Charge transfer with three strictly correlated electrons on 5 sites of a triangular lattice

A finite lattice model has three electrons, at most two per site. Along two unit vectors at 60°, the sites are A (2,0), B (1,1), C (2,1), D (0,2), E (1,2):

    A
   B C
  D E

The gate-screened pair energy 200(1/r − 1/√(r² + 4)) is rounded to w = 111, 40, 29 at squared distances r² = 1, 3, 4. A pair on one site has w = 170. For 0 ≤ x ≤ 1 the mean occupations are ρ = A 0.2, B 0.4, C 0.2, D 2 − x, E 0.2 + x. A plan is a mixture of configurations (lists of occupied sites) with these means, and V(x) is the least mean repulsion of any plan.

The pair energies are
    A   B   C   D   E
A 170 111 111  29  40
B     170 111 111 111
C         170  40 111
D             170 111
E                 170

Lower bounds. For a potential u on the sites, let c be the least of repulsion minus summed u over the 30 configurations. Averaging over a plan gives V(x) ≥ c + Σ u_i ρ_i(x), a line of slope u_E − u_D. Each u below is optimal at the stated x, and a configuration that attains c is in brackets.
1. At x = 0, u = (0, 164, 22, 223, 164) has c = 228 − 446 = −218 (ADD) and Σuρ = 548.8 − 59x, so V ≥ 330.8 − 59x.
2. At x = 1, u = (0, 153, 82, 200, 212) has c = 180 − 412 = −232 (ADE) and Σuρ = 520 + 12x, so V ≥ 288 + 12x.
3. Lines 1 and 2 cross at x ≈ 0.60, where u = (0, 153, 70, 212, 212) has c = 180 − 424 = −244 (ADE) and Σuρ = 541.6, so V ≥ 297.6.
4. Lines 1 and 3 cross at x ≈ 0.56, where u = (0, 153, 22, 212, 164) has c = 228 − 424 = −196 (ADD) and Σuρ = 522.4 − 48x, so V ≥ 326.4 − 48x.

Upper bounds. At both ends, and wherever the highest line changes, a plan attains it:
x = 0: 0.4 BDD + 0.2 ADD + 0.2 CDD + 0.2 DDE costs 0.4·392 + 0.2·228 + 0.2·250 + 0.2·392 = 330.8.
Lines 1 and 4, x = 4.4/11 = 0.4: 0.4 BDE + 0.2 ADD + 0.2 CDD + 0.2 DDE costs 0.4·333 + 0.2·228 + 0.2·250 + 0.2·392 = 307.2.
Lines 4 and 3, x = 28.8/48 = 0.6: 0.4 BDE + 0.2 ADE + 0.2 CDD + 0.2 DDE costs 0.4·333 + 0.2·180 + 0.2·250 + 0.2·392 = 297.6.
Lines 3 and 2, x = 9.6/12 = 0.8: 0.4 BDE + 0.2 ADE + 0.2 CDD + 0.2 DEE costs 0.4·333 + 0.2·180 + 0.2·250 + 0.2·392 = 297.6.
x = 1: 0.4 BDE + 0.2 ADE + 0.2 CDE + 0.2 DEE costs 0.4·333 + 0.2·180 + 0.2·262 + 0.2·392 = 300.
Mixing neighbouring plans attains it in between, so V is exact throughout. Its greatest sag below its end-to-end chord is 14.72, and relative to that the largest gap was 16% with 2 lines and 12% with 3.

At a kink two potentials are optimal, so their difference stops a combination of counts n from fluctuating:
x | slope | in every optimal plan
0.4 | −59 → −48 | n(BD) = 2
0.6 | −48 → 0 | n(CE) = 1
0.8 | 0 → 12 | n(C) − n(D) = −1
For any bias b between −48 and 0, V(x) − bx is least at x = 0.6.